100 spins with all-to-all anisotropic exchange: bounds from sums of squares

100 spins ½ in a fully symmetric state have antiferromagnetic couplings along x and ferromagnetic ones along y, in a field (20, 0, 100). On the 101 states of S = 50, with [S_x, S_y] = iS_z,
H = 2 S_x² − S_y² − 20 S_x − 100 S_z.
Bound the lowest eigenvalue E.

Bounds are rounded outwards (lower ones down, upper ones up). Gaps and percentages come from the printed numbers, unless stated otherwise.

A coherent state along the unit vector n has ⟨S_x²⟩ = 2475 n_x² + 25, so ⟨H⟩ = 4950 n_x² − 2475 n_y² − 1000 n_x − 5000 n_z + 25. At n = (0.07, 0, √0.9951), E ≤ −5008.4. At the unrounded minimum the curvatures of ⟨H⟩/S are 1.226 and 297.3, so harmonic fluctuations would lower its −5008.54 by (√297.3 − √1.226)²/4, to −5073.63 (uncertified). With m the projection on the unrounded best n, the states m = 49 and 48 lie 149 and 298 above m = 50, and |⟨50|H|48⟩| ≈ 105. Mixing m ≥ 48 gives E ≤ −5041.98, m ≥ 46 gives E ≤ −5054.10, m ≥ 42 gives E ≤ −5062.88 and m ≥ 34 gives E ≤ −5065.71.

Berezin–Lieb. H is an integral over coherent-state projectors, which resolve the identity, of a function found by S_x → 51 n_x and S_x² → 51·51.5 n_x² − 25.5. So E is at least that function's minimum on the sphere. The function is 5253 n_x² − 2626.5 n_y² − 1020 n_x − 5100 n_z − 25.5. Adding 2626.5 (n² − 1) and completing squares, E ≥ −25.5 − 2626.5 − 510²/7879.5 − 2550²/2626.5 ≥ −5160.8.

Real squares. Adding 1 times the Casimir S_x² + S_y² + S_z² = 2550 gives H + 2550 = 3 S_x² + S_z² − 20 S_x − 100 S_z. Completing each square, E ≥ −2550 − 10²/3 − 50² ≥ −5083.4. Equality would need the sharp values S_x ≈ 3.33 and S_z = 50, against ΔS_x ΔS_y ≥ |⟨S_z⟩|/2 = 25.

Complex squares are positive too, and bring in the commutators:
A = 3.03 S_x + 0.3 iS_y − 10, A†A = 9.1809 S_x² + 0.09 S_y² − 60.6 S_x − 0.909 S_z + 100,
B = 1.03 S_z − 49.85, B†B = 1.0609 S_z² − 102.691 S_z + 2485.0225.
With 1.03 times the Casimir,
H + 2626.5 = 3.03 S_x² + 0.03 S_y² + 1.03 S_z² − 20 S_x − 100 S_z = A†A/3.03 + B†B/1.03 + r S_y² − 10²/3.03 − 49.85²/1.03,
where r = 0.03 − 0.3²/3.03 ≈ 0.00030 > 0. So E ≥ −2626.5 − 10²/3.03 − 49.85²/1.03 ≥ −5072.15.

Diagonalization gives E ≤ −5065.8103, which is about 57.3 below the best coherent state's −5008.54. Gaps are shares of that 57.3. The ground state's unrounded moments give ⟨A†A/3.03⟩ ≈ 2.0, ⟨B†B/1.03⟩ ≈ 4.3 and ⟨r S_y²⟩ ≈ 0.046. The harmonic estimate is too low by 14%. The best sums of squares of polynomials of degree d in the spin give these bounds, beside the (uncertified) moments of their dual solutions. Each row has its own certificate, which isn't printed, so d = 1 can beat the rounded squares above.
d | operators | E ≥ | gap | ⟨S_x²⟩ | ⟨S_y²⟩ | ⟨S_z²⟩ | ⟨S_x⟩ | ⟨S_z⟩ | time
1 | 4 | −5071.9235 | 11% | 13.45 | 221.70 | 2314.85 | 3.29 | 48.11 | 30 ms
2 | 9 | −5065.8377 | 0.048% | 14.92 | 154.10 | 2380.98 | 3.31 | 48.75 | 80 ms
3 | 16 | −5065.8107 | 0.00070% | 14.93 | 153.37 | 2381.70 | 3.31 | 48.76 | 0.2 s
exact | – | −5065.8104 | – | 14.93 | 153.36 | 2381.71 | 3.31 | 48.76 | –

For other spins, with the linear terms multiplied by S/50, the energy, that scale and each method's gap are below. The row S = 50 uses the figures above, and the others unrounded ones.
S | E ≤ | scale | Berezin–Lieb | real squares | d = 1 | d = 2
25/2 | −320.5 | 12.2 | 229% | 54% | 22% | 0.046%
25 | −1272.6 | 26.7 | 190% | 40% | 15% | 0.050%
50 | −5065.8 | 57.3 | 166% | 31% | 11% | 0.048%
100 | −20204.6 | 121 | 149% | 24% | 7.7% | 0.046%